A moment bootstrap for the infinite-U Hubbard model on a chain with four-rings and four sites per cell at n = 7/8

Spin-½ electrons move on an infinite one-dimensional lattice with sites A, B, C and D in each cell, and the operators c are projected so that no site is doubly occupied. Each cell's bonds, with the far end's cell offset in brackets, are of three types:
  α: A–B, A–C
  β: B–D, C–D
  γ: C–D(1), D–B(1)
Coordination numbers are 2 for A, 3 for B and C, and 4 for D.

  H = −Σ_bonds t T_ij,

with T_ij = Σ_σ (c†_iσ c_jσ + h.c.) and n_i = n_i↑ + n_i↓. Here t = 1. There are n = 7/8 electrons per site, or 7/2 per cell, and e is the ground-state energy per site. Which families of operators raise the lower bound on e most?

Bounds on e are rounded outwards (lower ones down, upper ones up). Gaps and percentages come from the rounded bounds.

For any operators O_a, the matrix ⟨O_a† O_b⟩ is positive semidefinite. The expectation values (moments) of a ground state averaged over the symmetries of H obey this. So the least energy of all symmetric moments that do, and that have the given density, is a lower bound, which a sum of squares certifies. Sites are named by position, so B1 is site B of cell 1. The equations of motion
  [c↑(A0), H] = −[c↑(B0) + c↑(C0)] + 0.5 n(A0) [c↑(B0) + c↑(C0)] − (S(A0)·σ [c(B0) + c(C0)])↑,
  [c↑(B1), H] = −[c↑(D0) + c↑(A1) + c↑(D1)] + 0.5 n(B1) [c↑(D0) + c↑(A1) + c↑(D1)] − (S(B1)·σ [c(D0) + c(A1) + c(D1)])↑,
  [c↑(D1), H] = −[c↑(C0) + c↑(B1) + c↑(C1) + c↑(B2)] + 0.5 n(D1) [c↑(C0) + c↑(B1) + c↑(C1) + c↑(B2)] − (S(D1)·σ [c(C0) + c(B1) + c(C1) + c(B2)])↑
suggest which O to try, with S_i the spin at i and σ the Pauli matrices.

Positive density matrices on single bonds, kept throughout, give e ≥ −0.39529. At that optimum the amplitudes g = ⟨c†_i↑ c_j↑⟩ around site D have Σg² = 4 × 0.079² ≈ 0.025, within Pauli's limit ⟨n↑⟩(1 − ⟨n↑⟩) = 0.400 × 0.600 ≈ 0.240. Operators are taken from windows: those of radius 0 to 3, counted in bonds, around the sites A0 B0 hold 2, 5, 10 and 16 sites. Taking as O every c_i and c†_i in the largest window gains nothing at this precision. That optimum has Σg² = 4 × 0.079² ≈ 0.025. The site is empty, spin up or spin down with probabilities 0.200, 0.400 and 0.400, and Cauchy–Schwarz limits Σg² to 0.200 × 0.400 ≈ 0.080.

Upper bounds come from trial states. Uncorrelated sites, filled at random, have energy 0. A Fermi sea with one fixed spin direction on each site (a net spin of 0.44 per site) gives e ≤ −0.35778. Matrix-product states of bond dimension 16, 40 and 100 give e ≤ −0.35773, −0.35777 and −0.35778, the last with Sᶻ = 7/4 per cell. A gap is the distance from a lower bound to −0.35778, relative to the energy 0.35778 gained over the uncorrelated sites.

Each round now tries every remaining family and keeps the best. One-site operators fill the window of radius 2, and the others that of radius 1, which has 5 bonds. Here a pair i, j is a bond; a triple i, j, k is any three connected sites; l is two bonds from i; ñ_i = n_i − 2/3. Adjoints and all spin components are included. The 4-site ρ is the density matrix of the sites A0 C0 D0 B1. A ground state also has ⟨[H, O]⟩ = 0, which is tried for number-conserving O of low degree whose equation needs no new moments. Each entry is the rise of the rounded lower bound, in percent of the distance 0.03751 from −0.39529 to the upper bound, and 0 stands for anything under 0.05.
family | new moments at first | round 1 | round 2 | round 3 | round 4 | round 5
{n_i, S_i, c†_i c_j} | 113 | 2.7 | kept | kept | kept | kept
c_i c_j | 16 | 0 | 3.3 | 0 | 0 | 0
ñ_i c_j | 108 | 0 | 3.4 | kept | kept | kept
S_i c_j | 123 | 0 | 0.2 | 0.1 | 0.1 | 0.1
S_i S_j | 17 | 0 | 0 | 0 | 0 | 0
c†_i c_j c_k | 454 | 0 | 0.6 | 1.3 | kept | kept
c_i c_j c_k | 126 | 0 | 0 | 0 | 0 | 0
c†_i c_l | 20 | 0 | 0.4 | 0.1 | 0 | 0
c_i c_l | 19 | 0 | 0 | 0 | 0 | 0
S_i c_l | 105 | 0 | 0 | 0 | 0 | 0
S_i S_l | 19 | 0 | 0 | 0 | 0 | 0
4-site ρ | 92 | 0 | 1.1 | 1.1 | 1.0 | kept
⟨[H, O]⟩ = 0 | 0 | no equations | 0 | 0.1 | 0.1 | 0.1
Once {n_i, S_i, c†_i c_j} is in, the gain from ñ_i c_j grows from 0% to 3.4%. Once {n_i, S_i, c†_i c_j} is in, the gain from c_i c_j grows from 0% to 3.3%. Most of what c_i c_j offered in round 2 is also supplied by ñ_i c_j.

In the ladder each row adds to those above it. The last columns are some uncertified means at one optimum. Sums and limits use their unrounded values.
added | moments | largest matrix | seconds for this solve alone | lower bound | gap | T_ij on α | T_ij on γ | S_i·S_j on α | S_i·S_j on β | S_i·S_j on γ | Σg² | its Cauchy–Schwarz limit
bonds only | 12 | 2 | <0.1 | −0.39529 | 10% | 0.158 | 0.316 | −0.335 | −0.237 | −0.237 | 0.025 | 0.080
c_i | 45 | 16 | <0.1 | −0.39529 | 10% | 0.158 | 0.316 | −0.255 | −0.208 | −0.208 | 0.025 | 0.080
{n_i, S_i, c†_i c_j} | 158 | 21 | <0.1 | −0.39427 | 10% | 0.162 | 0.313 | −0.113 | −0.062 | −0.067 | 0.025 | 0.079
ñ_i c_j | 244 | 26 | <0.1 | −0.39301 | 9.8% | 0.165 | 0.310 | −0.102 | −0.040 | −0.053 | 0.024 | 0.079
c†_i c_j c_k | 659 | 62 | 0.6 | −0.39253 | 9.7% | 0.167 | 0.308 | −0.085 | −0.049 | −0.046 | 0.024 | 0.078
4-site ρ | 718 | 62 | 0.8 | −0.39215 | 9.6% | 0.168 | 0.307 | −0.078 | −0.043 | −0.042 | 0.024 | 0.078
⟨[H, O]⟩ = 0 | 718 | 62 | 0.7 | −0.39210 | 9.6% | 0.165 | 0.308 | −0.112 | −0.046 | −0.040 | 0.024 | 0.078
all the others at once | 978 | 80 | 1 | −0.39199 | 9.6% | 0.163 | 0.309 | 0.076 | 0.077 | −0.055 | 0.024 | 0.078

From the bound −0.39210 after round 5, leaving out {n_i, S_i, c†_i c_j} costs 0.00319; ñ_i c_j costs 0.00094; c†_i c_j c_k costs 0.00046; c_i costs 0.00041; 4-site ρ costs 0.00038; ⟨[H, O]⟩ = 0 costs 0.00005.

The gap 0.03421 of the best bound splits among the terms of H by the difference of their uncertified means:
term | coefficient per site | mean in the bound | in the best trial state | part of the gap
T_ij on α bonds | −0.5 | 0.16262 | 0.15561 | 0.0035
T_ij on β bonds | −0.5 | 0.31204 | 0.29472 | 0.0087
T_ij on γ bonds | −0.5 | 0.30932 | 0.26523 | 0.0220

Result: −0.39199 ≤ e ≤ −0.35778, a gap of 9.6%.